Certified correlations of a spin-(½, 1, ½, 1) Heisenberg strip with four sites and one square per cell

Each cell n ∈ ℤ has spins aₙ, bₙ, cₙ and dₙ of lengths ½, 1, ½ and 1 (ħ = 1), and

H = Σₙ [aₙ·bₙ + cₙ·dₙ + aₙ·cₙ + bₙ·dₙ + cₙ·aₙ₊₁].

Bound the mean of O = aₙ·bₙ, averaged over n, in every ground state, and then other correlations.

Bounds, including those on probabilities, are rounded outwards (lower ones down, upper ones up). Widths and probabilities come from the printed bounds.

The spectrum of O runs from −1 to 0.5. A matrix-product state of bond dimension χ = 48 has energy at most U = −3.8234 per cell. A ground state of H is a trial state for H + tΣₙO, so if that operator's energy is at least L(t), then t⟨O⟩ ≥ L(t) − U.

For t = 1, that operator is the sum of the translates of

K = 2 a₂·b₂ + 0.75 c₁·d₁ + 0.25 c₂·d₂ + a₂·c₂ + 0.5 b₁·d₁ + 0.5 b₂·d₂ + c₁·a₂.

The lowest sectors of K begin at −4.714 for total spin ½, −4.287 for 3/2 and −3.465 for 5/2. So ⟨O⟩ ≥ (−4.714 + 3.8234)/1 ≥ −0.891.

For t = −0.5, take

K = 0.5 a₁·b₁ + c₁·d₁ + a₁·c₁ + b₁·d₁ + c₁·a₂.

The sectors of K begin at −3.538 for total spin ½, −2.580 for 3/2, −0.691 for 5/2 and 2.25 for 7/2. So ⟨O⟩ ≤ (−3.538 + 3.8234)/(−0.5) ≤ −0.570.

Averaged over translations, any state's density matrix on the consecutive sites a₁, b₁, c₁, d₁, a₂, b₂, c₂, d₂, a₃ (written a₁…a₃) has equal marginals on its first and last five spins. Minimizing the energy over all such matrices, at round values of t picked with hindsight from the optimization below, gives:

t | L(t) | ⟨O⟩
−0.5 | −3.467 | ≤ −0.712
−0.2 | −3.6792 | ≤ −0.721
−0.1 | −3.7557 | ≤ −0.677
0.2 | −3.9969 | ≥ −0.868
0.5 | −4.252 | ≥ −0.858
1 | −4.696 | ≥ −0.873

With t optimized for each side (in places only coarsely), and shown rounded, the interval closes as follows. Each row rests on separate certificates, which are not printed. Widths are fractions of the operator's spectral range.

best cluster tried of each length, by L(0) | L(0) | best t found (lower, upper) | ⟨O⟩ | width | time
a₁…a₂ | −3.922 | 1.95, −0.7118 | −0.966 to −0.593 | 25% | 0.4 s
d₁…a₃ | −3.890 | 1.28, −0.63 | −0.915 to −0.601 | 21% | 0.08 s
b₁…d₂ | −3.860 | 0.78, −0.396 | −0.883 to −0.598 | 19% | 0.2 s
a₁…d₂ | −3.859 | 0.78, −0.474 | −0.883 to −0.639 | 16% | 0.5 s
a₁…a₃ | −3.835 | 0.3977, −0.294 | −0.855 to −0.727 | 8.5% | 4 s

Without any U, a₁…a₃ allows −1 to 0.5; with U = −2.49999 (χ = 1), −1 to 0.342; with U = −3.317 (χ = 2), −1 to −0.141; with U = −3.638 (χ = 4), −0.980 to −0.439; with U = −3.812 (χ = 8), −0.878 to −0.694.

The same method bounds other means. The last two columns, from the density matrix that gives L(0) and from the trial state, are uncertified.

operator | spectral range | proved on a₁…a₃ | width | at L(0) | trial state
aₙ·bₙ | 1.5 | −0.855 to −0.727 | 8.5% | −0.796 | −0.805
aₙ·cₙ | 1 | −0.443 to −0.327 | 12% | −0.386 | −0.391
bₙ·dₙ | 3 | −1.729 to −1.608 | 4.0% | −1.670 | −1.665
cₙ·aₙ₊₁ | 1 | −0.267 to −0.117 | 15% | −0.191 | −0.158
bₙ·cₙ | 1.5 | 0.466 to 0.498 | 2.1% | 0.487 | 0.489
dₙ·aₙ₊₁ | 1.5 | 0.120 to 0.294 | 12% | 0.212 | 0.176
dₙ·bₙ₊₁ | 3 | −0.526 to −0.134 | 13% | −0.329 | −0.267
bₙ·aₙ₊₁ | 1.5 | −0.291 to −0.079 | 14% | −0.184 | −0.138
dₙ·cₙ₊₁ | 1.5 | −0.301 to −0.075 | 15% | −0.190 | −0.131

These averages over n have consequences. The spins aₙ and bₙ are entangled for at least some n, as −0.727 < −0.5, the limit for separable states. The spins aₙ and cₙ are entangled for at least some n, as −0.327 < −0.25, and form a singlet with mean probability 57.7 to 69.3%. The spins bₙ and dₙ are entangled for at least some n, as −1.608 < −1.